Two electrons in an oblate quantum dot

Two electrons in a trap with frequencies 1, 1 and 2 have the relative Hamiltonian H = p² + ¼[x² + y² + 4z²] + λ/r on ℝ³, in oscillator units, with λ = 6. E₁ ≤ E₂ ≤ … are its triplet levels that are even in z, with angular momentum 3 about that axis.

Bounds, including ρ, are rounded outwards (lower ones down, upper ones up); a tiny safety margin can shift even round values. Gaps come from the printed numbers.

At λ = 0, the levels 2(i + ½) + (j + 1), with i even and j = 3, 5, …, begin with 5 at (0, 3), 7 at (0, 5), 9 at (0, 7), 9 at (2, 3) and 11 at (0, 9). The tangent 6/r ≥ 9/3.24 − 3r²/3.24³ takes 0.3528 off each squared trap frequency, leaving modes 1.9098 and 0.8045. So E₁ ≥ 6.950 from 2.7778 + 0.5 × 1.9098 + 4 × 0.8045 and E₂ ≥ 8.559 from 2.7778 + 0.5 × 1.9098 + 6 × 0.8045.

Trial functions are rᵏ Y(l, m = 3) exp(−0.35r²), with θ the angle from the z axis and |l| ≤ k ≤ D. H sends rᵏ to [l(l + 1) − k(k + 1)]rᵏ⁻² + λrᵏ⁻¹ + (1.4k + 2.1)rᵏ + (−0.24 + 0.75 cos²θ)rᵏ⁺², and between l = 3, 5 and 7, cos²θ has diagonal 1/9, 41/117, 93/221 and couplings √(16/891) and √(72/1859).

Levels rise with λ, and if Eₙ₊₁ ≥ ρ, a state with mean η < ρ and variance σ² proves Eₙ ≥ η − σ²/(ρ − η). So start from E₅ ≥ 11, and raise λ while the Ritz value of E₄ (D = 28) stays under that.
λ | Ritz values just below η | η − σ²/(ρ − η) | from here on
6 | 7.11, 9.00, 10.87 | 10.9438 − (4.0×10⁻¹⁰)/(11 − 10.9438) | E₄ ≥ 10.943
6 | 7.11, 9.00 | 10.8738 − (1.7×10⁻¹⁰)/(10.943 − 10.8738) | E₃ ≥ 10.873

At λ = 6, take ρ = 10.873. On the lowest two Ritz vectors, each negative eigenvalue μ of H − ρ against (H − ρ)² gives one of Lehmann's lower bounds ρ + 1/μ, from E₂ down. E₁'s gap is relative to its Coulomb shift 2.11.
D | functions | E₂ | E₁ | σ² for E₁ | gap | time
4 | 2 | [7.28, 11.10] | ≤ 7.489 | 1.2 | – | 6 ms
6 | 6 | [8.39, 9.40] | [7.04, 7.17] | 0.27 | 6.2% | 9 ms
8 | 12 | [8.82, 9.07] | [7.106, 7.119] | 0.040 | 0.62% | 10 ms
12 | 30 | [8.9950, 9.0009] | [7.113949, 7.114043] | 0.00035 | 0.0045% | 20 ms
16 | 56 | [8.999953, 9.000006] | [7.11401854, 7.11401899] | 1.7×10⁻⁶ | 2.1×10⁻⁵% | 30 ms
24 | 132 | [8.999999998, 9.000000001] | [7.114018905, 7.114018906] | 1.5×10⁻¹¹ | 4.7×10⁻⁸% | 80 ms
For E₁ alone, ρ = 8.559 would have served too. E₁'s trial state has weights 0.9194, 0.0743, 0.0059, 0.0004 in l = 3, 5, 7, 9, and under 0.0001 in each other l.